Density-matrix bounds for H₂NO⁻ along its umbrella motion at N, (6e, 6o)

The model geometry is Cs, with these bond lengths in Å: N–O 1.37; each N–H 1.07. Angles: H1–N–H2 96°, H1–N–O 110°. The three bonds of N make equal angles θ with a plane through it, and are tilted rigidly, at fixed azimuths, to θ = 0°, 10°, 15°, 20°, 25°, 30° and 40°. At each point H is the Coulomb Hamiltonian of 6 electrons in the 6 natural orbitals of a ¹A′ CASSCF/def2-SVP solution, with 6 inner orbitals (5 a′, 1 a″) kept full. This finite model is defined by its integrals in double precision, and its lower bounds say nothing about the continuum.

Orbitals at 25° (Cs labels; main atomic weights):
1 (a′): σ(N–H); N 2p 53%, H 1s 36%
2 (a″): σ(N–H); N 2p 55%, H 1s 45%
3 (a′): σ(N–O); O 2p 49%, N 2p 42%
4 (a′): σ*(N–O); O 2p 36%, N 2s 22%, N 2p 20%
5 (a″): σ*(N–H); H 1s 52%, N 2p 40%
6 (a′): σ*(N–O, N–H); N 2p 39%, H 1s 39%

E(θ) is H's lowest singlet eigenvalue, in millihartree (mEh) from −130.210 hartree. The correlation energy will mean its depth below the restricted Hartree–Fock solution of H that is reached from Φ, the closed-shell determinant of these orbitals with most weight in that state. How do the lower bounds hold up along this path, and do MP2 or coupled cluster fall below them?

Energy bounds are rounded outwards (lower ones down, upper ones up), and MP2, CCSD and CCSD(T) energies towards E. The bounds' gaps, and the percentages that follow, come from the printed numbers.

⟨H⟩ is linear in the one- and two-electron density matrices (the moments), so its minimum under conditions that every state obeys is a lower bound, here certified in interval arithmetic. The minimizing moments are called the optimum. With annihilators a, occupations n = a†a and their total N, ⟨B†B⟩ ≥ 0 for any linear combination B of monomials aa (D), a†a† (Q) or a†a (G). For aaa (T1) or a†aa (T2), the three-electron terms cancel in ⟨B†B + BB†⟩ ≥ 0. The moments are spin-invariant, and obey the sum rules ⟨X(N − 6)⟩ = ⟨XS_z⟩ = 0 for X = 1 or a†a.

Full CI gives the trial state Ψ (¹A′), which is numerically exact, so the gaps below are the lower bounds' own slack.
θ | natural occupations | weight of Φ | correlation energy | E ≤
0° | 1.98 1.97 1.97 0.03 0.02 0.02 | 0.96 | 77.7 | −47.960
10° | 1.97 1.97 1.97 0.03 0.03 0.02 | 0.96 | 83.1 | −64.614
15° | 1.97 1.97 1.97 0.03 0.03 0.03 | 0.96 | 84.6 | −76.152
20° | 1.97 1.97 1.97 0.03 0.03 0.03 | 0.96 | 85.7 | −84.629
25° | 1.97 1.97 1.97 0.03 0.03 0.03 | 0.96 | 86.9 | −87.095
30° | 1.97 1.97 1.97 0.03 0.03 0.03 | 0.96 | 88.4 | −81.270
40° | 1.97 1.96 1.96 0.04 0.03 0.03 | 0.95 | 92.6 | −38.487

Lower bounds, with each gap as a share of the correlation energy:
θ | DQ | DQG | DQG+T1 | DQG+T1+T2
0° | −278 (296%) | −55.78 (10%) | −49.281 (1.7%) | −48.123 (0.21%)
10° | −351 (345%) | −70.15 (6.7%) | −65.832 (1.5%) | −64.811 (0.24%)
15° | −366 (343%) | −81.38 (6.2%) | −77.368 (1.4%) | −76.352 (0.24%)
20° | −377 (341%) | −89.61 (5.8%) | −85.838 (1.4%) | −84.834 (0.24%)
25° | −384 (342%) | −91.91 (5.5%) | −88.307 (1.4%) | −87.308 (0.25%)
30° | −386 (345%) | −86.01 (5.4%) | −82.507 (1.4%) | −81.496 (0.26%)
40° | −374 (362%) | −43.39 (5.3%) | −39.876 (1.5%) | −38.751 (0.29%)
mean seconds | 0.06 | 0.1 | 0.2 | 1

Next is the DQG optimum, uncertified. An eigenvalue is the least value of a condition's mean square over B with coefficients of norm 1 (– if above −10⁻⁵).
θ | DQG gap | largest difference from Ψ's occupations | T1 eigenvalue | T2 eigenvalue | gap closed by T1
0° | 7.82 | 0.0045 | −0.0067 | −0.0096 | 83%
10° | 5.536 | 0.0046 | −0.0047 | −0.0061 | 78%
15° | 5.228 | 0.0044 | −0.0046 | −0.0060 | 77%
20° | 4.981 | 0.0043 | −0.0043 | −0.0058 | 76%
25° | 4.815 | 0.0042 | −0.0038 | −0.0053 | 75%
30° | 4.74 | 0.0035 | −0.0036 | −0.0050 | 74%
40° | 4.903 | 0.0039 | −0.0039 | −0.0055 | 72%

At 0°, where the DQG gap is largest in mEh, Ψ has the leading weights |222000⟩ 0.962, |220200⟩ 0.0090, |202020⟩ 0.0054 (digits are occupations of that point's natural orbitals, in order). The DQG optimum violates T1, for example on orbitals 1 [σ(N–O, N–H)], 2 [σ(N–H)] and 5 [σ*(N–H)]. Take B₁ = a₅↓a₂↑a₁↑ and B₂ = a₅↑a₂↑a₁↓ (braces are anticommutators).
rounded mean of | Ψ | DQG
{B₁†, B₁} = n₁↑n₂↑n₅↓ + (1−n₁↑)(1−n₂↑)(1−n₅↓) = 1 − n₁↑ − n₂↑ − n₅↓ + n₁↑n₂↑ + n₁↑n₅↓ + n₂↑n₅↓ | 0.0026 | 0.0002
{B₂†, B₂} = n₁↓n₂↑n₅↑ + (1−n₁↓)(1−n₂↑)(1−n₅↑) | 0.0025 | −0.0002
{B₁†, B₂} = [n₂↑ + (1−n₂↑)]a†₁↑a†₅↓a₅↑a₁↓ = a†₁↑a†₅↓a₅↑a₁↓ | 0.0012 | 0.0024
The last column's −0.0002 for B₂ is already impossible, and the cross term makes it worse. For B = B₁ − B₂, ⟨B†B + BB†⟩ = 0.0002 − 0.0002 − 2×0.0024 = −0.0048, against 0.0027 in Ψ. Alone, this 2×2 block gives E ≥ −55.64, closing 1.8% of the gap.

That optimum also violates T2, for example on orbitals 2 [σ(N–H)], 3 [σ(N–O)], 4 [σ*(N–O)] and 5, 6 [σ*(N–H)]. Take B₁ = a†₂↑a₆↑a₄↑ and B₂ = a†₅↓a₄↑a₃↓.
rounded mean of | Ψ | DQG
{B₁†, B₁} = (1−n₂↑)n₄↑n₆↑ + n₂↑(1−n₄↑)(1−n₆↑) = n₂↑ − n₂↑n₄↑ − n₂↑n₆↑ + n₄↑n₆↑ | 0.9651 | 0.9700
{B₂†, B₂} = n₃↓n₄↑(1−n₅↓) + (1−n₃↓)(1−n₄↑)n₅↓ | 0.0033 | 0.0001
{B₁†, B₂} = [n₄↑ + (1−n₄↑)]a†₅↓a†₆↑a₃↓a₂↑ = a†₅↓a†₆↑a₃↓a₂↑ | 0.0198 | 0.0405
In the last column the cross term's size exceeds the Cauchy–Schwarz limit √(0.9700×0.0001) = 0.0098. For B = B₁ − 15B₂, ⟨B†B + BB†⟩ = 0.9700 + 225×0.0001 − 30×0.0405 = −0.2225, against 1.1136 in Ψ. Alone, this 2×2 block gives E ≥ −55.67, closing 1.4% of the gap.

At 25°, Ψ has the leading weights |222000⟩ 0.956, |220200⟩ 0.0070, |202020⟩ 0.0065. The DQG optimum violates T2, for example on orbitals 1 [σ(N–H)], 3 [σ(N–O)], 4 [σ*(N–O)] and 6 [σ*(N–O, N–H)]. Take B₁ = a†₆↓a₄↑a₁↑, B₂ = a†₆↓a₄↑a₃↑ and B₃ = a†₄↓a₄↑a₁↑.
rounded mean of | Ψ | DQG
{B₁†, B₁} = n₁↑n₄↑(1−n₆↓) + (1−n₁↑)(1−n₄↑)n₆↓ = n₆↓ + n₁↑n₄↑ − n₁↑n₆↓ − n₄↑n₆↓ | 0.0127 | 0.0112
{B₂†, B₂} = n₃↑n₄↑(1−n₆↓) + (1−n₃↑)(1−n₄↑)n₆↓ | 0.0060 | 0.0053
{B₃†, B₃} = n₁↑n₄↑(1−n₄↓) + (1−n₁↑)(1−n₄↑)n₄↓ | 0.0046 | 0.0042
{B₁†, B₂} = [n₄↑(1−n₆↓) − (1−n₄↑)n₆↓]a†₁↑a₃↑ = (n₄↑ − n₆↓)a†₁↑a₃↑ | 0.0064 | 0.0077
{B₁†, B₃} = −[n₁↑n₄↑ − (1−n₁↑)(1−n₄↑)]a†₄↓a₆↓ = (1 − n₁↑ − n₄↑)a†₄↓a₆↓ | 0.0054 | 0.0068
{B₂†, B₃} = −[n₄↑ + (1−n₄↑)]a†₃↑a†₄↓a₆↓a₁↑ = −a†₃↑a†₄↓a₆↓a₁↑ | 0.0019 | 0.0017
For B = B₁ − B₂ − B₃, the last column gives ⟨B†B + BB†⟩ = 0.0112 + 0.0053 + 0.0042 − 2×0.0077 − 2×0.0068 + 2×0.0017 = −0.0049, against 0.0035 in Ψ. Alone, this 3×3 block gives E ≥ −91.85, closing 1.2% of the gap.

That optimum also violates T1, for example on orbitals 2 [σ(N–H)], 5 [σ*(N–H)] and 6 [σ*(N–O, N–H)]. Take B₁ = a₆↓a₆↑a₂↑ and B₂ = a₅↓a₅↑a₂↑.
rounded mean of | Ψ | DQG
{B₁†, B₁} = n₂↑n₆↑n₆↓ + (1−n₂↑)(1−n₆↑)(1−n₆↓) = 1 − n₂↑ − n₆↑ − n₆↓ + n₂↑n₆↑ + n₂↑n₆↓ + n₆↑n₆↓ | 0.0138 | 0.0139
{B₂†, B₂} = n₂↑n₅↑n₅↓ + (1−n₂↑)(1−n₅↑)(1−n₅↓) | 0.0020 | 0.0002
{B₁†, B₂} = [n₂↑ + (1−n₂↑)]a†₆↑a†₆↓a₅↓a₅↑ = a†₆↑a†₆↓a₅↓a₅↑ | 0.0038 | 0.0047
In the last column the cross term's size exceeds the Cauchy–Schwarz limit √(0.0139×0.0002) = 0.0017. For B = B₁ − 2B₂, ⟨B†B + BB†⟩ = 0.0139 + 4×0.0002 − 4×0.0047 = −0.0041, against 0.0066 in Ψ. Alone, this 2×2 block gives E ≥ −91.87, closing 0.8% of the gap.

At 40°, Ψ has the leading weights |222000⟩ 0.952, |220200⟩ 0.0083, |202020⟩ 0.0082. The DQG optimum violates T1, for example on orbitals 1 [σ(N–O, N–H)], 3 [σ(N–H)], 4 [σ*(N–H)] and 6 [σ*(N–O, N–H)]. Take B₁ = a₆↑a₃↑a₁↓ and B₂ = a₄↑a₃↓a₃↑.
rounded mean of | Ψ | DQG
{B₁†, B₁} = n₁↓n₃↑n₆↑ + (1−n₁↓)(1−n₃↑)(1−n₆↑) = 1 − n₁↓ − n₃↑ − n₆↑ + n₁↓n₃↑ + n₁↓n₆↑ + n₃↑n₆↑ | 0.0093 | 0.0070
{B₂†, B₂} = n₃↑n₃↓n₄↑ + (1−n₃↑)(1−n₃↓)(1−n₄↑) | 0.0020 | −0.0001
{B₁†, B₂} = −[n₃↑ + (1−n₃↑)]a†₁↓a†₆↑a₄↑a₃↓ = −a†₁↓a†₆↑a₄↑a₃↓ | 0.0027 | 0.0030
The last column's −0.0001 for B₂ is already impossible, and the cross term makes it worse. For B = B₁ − 2B₂, ⟨B†B + BB†⟩ = 0.0070 − 4×0.0001 − 4×0.0030 = −0.0054, against 0.0065 in Ψ. Alone, this 2×2 block gives E ≥ −43.37, closing 0.4% of the gap.

MP2, CCSD (iterated from the CISD amplitudes) and CCSD(T) are floating-point values for the same H, on the restricted Hartree–Fock solution that Φ relaxes to.
θ | HOMO–LUMO gap (hartree) | MP2 | CCSD | CCSD(T)
0° | 1.13 | −29.8 | −47.53 | −47.781
10° | 1.15 | −47.4 | −64.16 | −64.40
15° | 1.16 | −58.5 | −75.71 | −75.94
20° | 1.17 | −66.8 | −84.19 | −84.42
25° | 1.18 | −69.1 | −86.66 | −86.88
30° | 1.15 | −63.2 | −80.82 | −81.04
40° | 1.08 | −20.7 | −37.98 | −38.19
All the values shown lie above the upper bounds, and so above E.

One point's lower bound and another's upper bound enclose E(0°) − E(25°), which the trial energies put at 39.135.
conditions | at least | at most | width over that
DQG | −55.78 − (−87.095) = 31.315 | −47.960 − (−91.91) = 43.95 | 32%
DQG+T1 | −49.281 − (−87.095) = 37.814 | −47.960 − (−88.307) = 40.347 | 6.5%
DQG+T1+T2 | −48.123 − (−87.095) = 38.972 | −47.960 − (−87.308) = 39.348 | 0.96%
DQG+T1 proves that 25° is the lowest of these points in this orbital space, whereas DQG cannot rule out 20°.